Weighted clusters for a compass–Heisenberg-type model on the bond-decorated kagome lattice, K = (−1, −1, −1), J = −0.2

Spins 1/2 with Pauli matrices σ = (X, Y, Z) sit on the infinite kagome lattice with an extra site on every bond. Its 2D cell has nine sites (A, B1, B2, C1 to C4, D1, D2), and C2(−1,1) is C2 shifted by (−1,1) cells. Each cell's twelve bonds form three symmetry classes:
class 1, K₁ = −1: x-bonds A–C3, A–C4; y-bonds A–C1, A–C2 (making four-arm stars)
class 2, K₂ = −1: z-bonds B1–C1, B1–C2(−1,1), B2–C3, B2–C4(0,1) (making three-site paths)
class 3, K₃ = −1: x-bonds B2–D1, B2–D2; y-bonds B1–D1, B1–D2(−1,0) (making chains)
H = Σ K σᵞᵢσᵞⱼ + J Σ σᵢ·σⱼ counts each bond once, with J = −0.2. Here γ is the bond's own axis. Bound the ground-state energy per site, e.

Bounds are rounded outwards (lower ones down, upper ones up). Unless stated otherwise, gaps and percentages come from the printed numbers.

Let k₁, k₂, k₃ be the means of ⟨σᵞσᵞ⟩ over each class and c₁, c₂, c₃ those of ⟨σ·σ⟩ over each class. Then e = −(4/9)k₁ − (4/9)k₂ − (4/9)k₃ − (4/45)c₁ − (4/45)c₂ − (4/45)c₃. A symmetry that permutes the bonds' axes permutes X, Y and Z with them, by a rotation that includes time reversal if the permutation is odd. One bond is diagonal in Bell states, with levels 1.6, 0.8, −1.2, −1.2. Term by term, e ≥ −(4/3) × 1.2 = −1.6000.

Any state bounds e from above. These repeat a unit along the given cell vectors, perhaps with commuting or disjoint gates on top, so that interval arithmetic can evaluate them on the infinite lattice.
optimized unit | repeated by | e ≤
nine unentangled spins | (1,0) (0,1) | −0.8698
nine spins with 12 commuting gates exp(−iθSᶻSᶻ), one a bond, in local axes | (1,0) (0,1) | −0.9736
one 14-site and one 13-site cluster | (1,2) (1,−1) | −0.9652
one 16-site and one 11-site cluster joined by two 4-site and four 3-site gates | (1,0) (1,−3) | −0.9842

For Anderson's cluster bound, spread one cell's total couplings, −4 for k₁, −4 for k₂, −4 for k₃, −0.8 for c₁, −0.8 for c₂ and −0.8 for c₃, over the matching terms in a cluster, to make an operator W. Averaged over its symmetry copies, ⟨W⟩ = 9e in the ground state, so e ≥ λ/9 for its lowest eigenvalue λ. The weights can be tuned, and other terms added with weights that cancel over equivalent places, since neither changes that average. These are five of 37 clusters tried with tuned weights, each the best trade-off of bound and simplicity in its size range, except IV, picked as a weaker contrast:
I, D1 with its two neighbours and three further sites: D1, B1, B2, C1, C3, A
II, D1 with its two neighbours and five further sites: D1, B1, B2, C1, C3, A, C4(0,1), C2(−1,1)
III, B1 with its four neighbours and six further sites: B1, C1, C2(−1,1), D1, D2(−1,0), A, A(−1,1), B2, B2(−1,0), C3, C4(−1,1)
IV, A with its four neighbours and six further sites: A, C1, C2, C3, C4, B1, B2, B2(0,−1), B1(1,−1), D1, D2(0,−1)
V, B1 with its four neighbours and eight further sites: B1, C1, C2(−1,1), D1, D2(−1,0), A, A(−1,1), B2, B2(−1,0), C3, C4(−1,1), C4, C3(−1,1)

The table has certified lower bounds on e, with the number of free weights in brackets. The gap is from a row's best bound to the best trial state's energy, relative to that energy's magnitude, 0.9842.
cluster | sites | bonds by class | equal weights | tuned weights | added pair terms | added four-site terms | gap | seconds
I | 6 | 2+2+2 | −1.1004 | none free | none free | none free | 12% | <0.1
II | 8 | 2+4+2 | −1.0667 | −1.0538 (2) | −1.0524 (4) | not run | 6.9% | 0.2
III | 11 | 4+4+4 | −1.0446 | −1.0349 (6) | −1.0256 (24) | not run | 4.2% | 3
IV | 11 | 4+4+4 | −1.0416 | none free | none free | not run | 5.8% | 0.3
V | 13 | 6+4+4 | −1.0743 | −1.0248 (8) | −1.0202 (29) | not run | 3.7% | 27
On V, tuned weights close 55% of the gap from −1.0743 and added pair terms 5.1%.

Number the sites of V from 1 to 13. Each row's terms share its weight evenly.
for | terms | equal weight | mean in a ground state of that W | tuned weight
k₁ | 2–6, 3–7 | −4/3 | 0.324 | −2.26
k₁ | 6–10, 7–11 | −4/3 | 0.803 | −1.19
k₁ | 6–12, 7–13 | −4/3 | 0.938 | −0.55
k₂ | 1–2, 1–3 | −2 | 0.788 | −2.85
k₂ | 8–10, 9–11 | −2 | 0.520 | −1.15
k₃ | 1–4, 1–5 | −2 | 0.413 | −2.51
k₃ | 4–8, 5–9 | −2 | 0.777 | −1.49
c₁ | 2–6, 3–7 | −4/15 | 0.490 | −0.46
c₁ | 6–10, 7–11 | −4/15 | 0.825 | −0.33
c₁ | 6–12, 7–13 | −4/15 | 0.951 | −0.01
c₂ | 1–2, 1–3 | −0.4 | 0.878 | −0.71
c₂ | 8–10, 9–11 | −0.4 | 0.998 | −0.09
c₃ | 1–4, 1–5 | −0.4 | 0.580 | −0.55
c₃ | 4–8, 5–9 | −0.4 | 0.825 | −0.25
Equal weights let k₁ be 0.324 on 2–6 but 0.938 on the equivalent 6–12. Tuning gives these two terms the weights −1.1 and −0.28, and both means become 0.640 in a mixture of the tuned W's lowest states. With these rounded weights, interval Cholesky factorization proves W ≥ −9.2228, so e ≥ −1.0248.

That optimum still tells apart operators that the lattice makes equivalent. Added terms equalize the sets (a), (b) and (c) in turn, each the best of up to four tried, using three of the 21 further free weights.
set | added terms | mean just before its turn | weight
(a) | X₁X₄, X₁X₅ | 0.005 | −0.06
(a) | Y₄Y₈, Y₅Y₉ | 0.370 | 0.06
(b) | Y₁Y₂, Y₁Y₃ | 0.508 | −0.19
(b) | X₈X₁₀, X₉X₁₁ | 0.719 | 0.19
(c) | Y₂Y₄, Y₃Y₅ | 0.451 | 0.35
(c) | X₄X₁₀, X₅X₁₁ | 0.384 | −0.35
The 14 earlier weights are now −2.33, −1.15, −0.52, −2.91, −1.09, −2.82, −1.18, −0.45, −0.33, −0.02, −0.78, −0.02, −0.46, −0.34. With this rounding, W ≥ −9.1858, so e ≥ −1.0207, a gain of 0.0041. With unrounded weights, the three steps bring 38%, 29% and 33% of the gain. The table's −1.0202 comes from a separate certificate, with all 29 free weights tuned to seven decimals.

The best lower bound is the table's entry for V with added pair terms, whose certificate isn't printed. So −1.0202 ≤ e ≤ −0.9842, which is 0.1144 to 0.1504 below the unentangled state's −0.8698. Diagonalizing 9 sites with periods (1,0) (0,1) gives an uncertified −1.0063.
uncertified mean | optimum of cluster V | best trial state | difference × coefficient in e
k₁ | 0.6418 | 0.5960 | 0.0204
k₂ | 0.5696 | 0.5571 | 0.0056
k₃ | 0.6192 | 0.6012 | 0.0080
c₁ | 0.7346 | 0.6957 | 0.0035
c₂ | 0.8721 | 0.9091 | −0.0033
c₃ | 0.7167 | 0.6962 | 0.0018
The last column adds up to 0.0360, which is cluster V's gap.

Retuning cluster III, without added terms, at other values of J gives these bounds, beside some of its uncertified means:
J | e ≥ | c₁ | c₂ | c₃
−0.8 | −1.7127 | 0.87 | 0.97 | 0.85
−0.6 | −1.4778 | 0.83 | 0.96 | 0.81
−0.4 | −1.2512 | 0.78 | 0.95 | 0.76
0 | −0.8311 | 0.65 | 0.62 | 0.62
0.2 | −0.7067 | 0.55 | 0.15 | 0.51
0.6 | −0.7364 | −0.64 | −1.09 | −0.56
Used as a trial state at another J, the original ground state has energy e + ((4/9)c₁ + (4/9)c₂ + (4/9)c₃)(J + 0.2), which can't be below that row's bound. Since e ≤ −0.9842, J = 0 gives (4/9)c₁ + (4/9)c₂ + (4/9)c₃ ≥ (−0.8311 + 0.9842)/0.2 ≥ 0.765 and J = −0.8 gives (4/9)c₁ + (4/9)c₂ + (4/9)c₃ ≤ (−1.7127 + 0.9842)/(−0.6) ≤ 1.215.